Gap of a frustration-free condensate with 2 modes

N bosons with annihilators a, b have the Hamiltonian H/N, where H = B₁†B₁ + B₂†B₂ and
B₁ = a² − 4b²
B₂ = ab − 2b²
Bound the least nonzero level Δ as N → ∞.

All bounds are rounded outwards (lower ones down, upper ones up). The percentage width comes from the printed bounds.

H is a sum of positive terms hᵢⱼ, one for each pair of particles. On monomials in the creation operators it acts by differentiation, and is an integer matrix. Two particles: H = [[2,0,−8], [0,1,−4], [−8,−2,40]] on a²,ab,b². So a pair term has norm at most 41.804.

Upper bounds. A condensate φ on which every B vanishes has zero energy. Move one boson to an eigenvector of the weighted sum of ∇B∇Bᵀ/|φ|². That state is an eigenstate of H/N up to an error of order 1/√N, so each nonzero eigenvalue x is at least Δ. For example, by amplitudes a:b,
2:1 has [[17,−34], [−34,68]]/5, x(x − 17) = 0, so Δ ≤ 17.

Lower bounds. H² sums products of pair terms that coincide (≥ 0), share one particle (T) or are disjoint (R ≥ 0). If T + tR ≥ κH for n particles and some fixed t, averaging over the n-subsets of N particles gives T + tR(n − 3)/(N − 3) ≥ κH(N − 2)/(n − 2). For large N the left side is at most H², so Δ ≥ κ/(n − 2). For n = 3, κ is the least generalized eigenvalue away from the zero mode. On the class of connected states on which H acts:
a³,a²b,ab²,b³: H = [[6,0,−8,0], [0,4,−4,−24], [−24,−4,42,−12], [0,−8,−4,120]], T = [[24,0,−48,96], [0,138,44,−1920], [−144,44,330,−1356], [96,−640,−452,9624]], 6κ³ − 531κ² + 3969κ − 3860 = 0, κ = 1.146
So Δ ≥ 1.14.
For n = 4, t = 1, κ is the least generalized eigenvalue away from the zero mode. On the class of connected states on which H acts:
a⁴,a³b,a²b²,ab³,b⁴: H = [[12,0,−8,0,0], [0,9,−4,−24,0], [−48,−6,46,−12,−48], [0,−24,−8,123,−24], [0,0,−8,−6,240]], T + R = [[120,0,−128,96,384], [0,450,72,−2112,768], [−768,108,1228,−1152,−11424], [384,−2112,−768,10902,−7344], [384,192,−1904,−1836,48096]], κ = 3.541
So Δ ≥ 1.77.

Lower bounds on Δ as n grows. Knabe's version uses only the n-particle gap ε and the pair term's norm, and the other columns are κ/(n − 2):
n | largest matrix | gap ε of H ≥ | Knabe (ε − 41.804)/(n − 2) | t = 0 | t = 1 | t = 100 | seconds
3 | 4 | 3.156 | none | 1.14 | 1.14 | 1.14 | 0.01
4 | 5 | 5.977 | none | 1.25 | 1.77 | 14.9 | 0.01
5 | 6 | 9.717 | none | 1.33 | 2.36 | 16.36 | 0.01
7 | 8 | 20.06 | none | 1.47 | 3.49 | 16.82 | 0.02
10 | 11 | 42.84 | 0.1295 | 1.60 | 5.07 | 16.923 | 0.01
15 | 16 | 100 | 4.47 | 1.72 | 7.55 | 16.958 | 0.02
25 | 26 | 286.3 | 10.6 | 1.82 | 12.3 | 16.978 | 0.02

So 16.978 ≤ Δ ≤ 17, a width of 0.13% of the upper bound. A worst state (uncertified) at n = 25, t = 100 has mean composition 78:22%, against 80:20% for the best condensate above.